10 repelling beads joined by 12 springs

Classical beads a to j move in three dimensions. Each of the springs ab, ah, aj, bc, bd, de, dj, ef, eg, gh, gj, hi has the energy r²/2, and each of the 45 pairs of beads adds 1/r, r being their distance. Springs can cross. Enclose the lowest energy E₀.

Bounds are rounded outwards (lower ones down, upper ones up), the best c down, and energies in other dimensions up. Gaps come from the printed bounds.

For any w > 0, 1/r ≥ m(w) − wr²/2 with m = (3/2)w^(1/3), and equality at w = 1/r³. Giving each pair a weight w leaves Σ m(w) plus a quadratic form in the positions, with the matrix Ω = L − L(w), where L is the springs' graph Laplacian and L(w) that of the weights. So Ω ⪰ 0 proves E₀ ≥ Σ m(w).

Equal weights. The degrees are 3, 3, 1, 3, 3, 1, 3, 3, 1, 3, and det(λ − L) = λ(λ³ − 7λ² + 13λ − 5)²(λ³ − 10λ² + 28λ − 20). Its lowest nonzero root, 0.5188, must cover the eigenvalue 10w of L(w), so w = 0.05188 and E₀ ≥ 25.17.

Paths. There are 12, 15, 12, 6 pairs at graph distances D = 1, 2, 3, 4. Try w = c/D³. By Cauchy–Schwarz a pair's r² is at most D times the sum of r² along a shortest path, so it loads each spring there by c/D², shared equally among such paths. The loads, divided by c, are
ab ah bd de eg gh: 1 + 3/4 + (7/2)/9 + 2/16 = 2.2639
bc ef hi: 1 + 2/4 + 3/9 + 3/16 = 2.0208
aj dj gj: 1 + 2/4 + 2/9 + 1/16 = 1.7847
Loads up to 1 keep Ω ⪰ 0, so c ≈ 0.4417. The unrounded c gives m ≈ 1.14237, 0.57118, 0.38079, 0.28559 and E₀ ≥ 28.55. Testing Ω directly allows c = 0.5246, for 30.24.

Free weights. E is convex in the Gram matrix of the beads, so its minimum in 9 dimensions is easy to find, and its unrounded distances give the best w, here rounded down.
pairs | D | r | w | m
ab ah bd de eg gh | 1 | 1.429 | 0.342 | 1.0490
aj dj gj | 1 | 1.141 | 0.673 | 1.3145
bc ef hi | 1 | 1.272 | 0.485 | 1.1785
ac ai cd df fg gi | 2 | 2.540 | 0.061 | 0.5905
ad ag dg | 2 | 1.831 | 0.162 | 0.8177
be bh eh | 2 | 2.801 | 0.0455 | 0.5355
bj ej hj | 2 | 1.714 | 0.198 | 0.8743
ae bg dh | 3 | 2.678 | 0.052 | 0.5599
bf bi ce ch ei fh | 3 | 3.949 | 0.0162 | 0.3795
cj fj ij | 3 | 2.967 | 0.0382 | 0.5052
af cg di | 4 | 3.949 | 0.0162 | 0.3795
cf ci fi | 4 | 4.992 | 0.00804 | 0.3005
Ω has the diagonal 1.129, 1.458, 0.29, 1.129, 1.458, 0.29, 1.129, 1.458, 0.29, 0.272, and exact elimination finds only the positive pivots 1.13, 1.07, 0.07, 0.264, 0.486, 0.04, 0.02, 0.05, 0.0009. So E₀ ≥ 31.510. Weights of 14 digits (<0.01 s) give 31.526571, and with the best of 150 descents in 3D,
31.526571 ≤ E₀ ≤ 31.526572.

Relative to the upper bound, the gap is 20% with equal weights, 9.4% with paths, 4.1% with the best c and under 0.0001% with free weights. The relaxed optimum spans 3 dimensions (numerically), with Σx² = 18.1, 18.1, 0.405 along its principal axes. The best energies found in 1D (41.6455) and in 2D (31.5453) obey the same bound.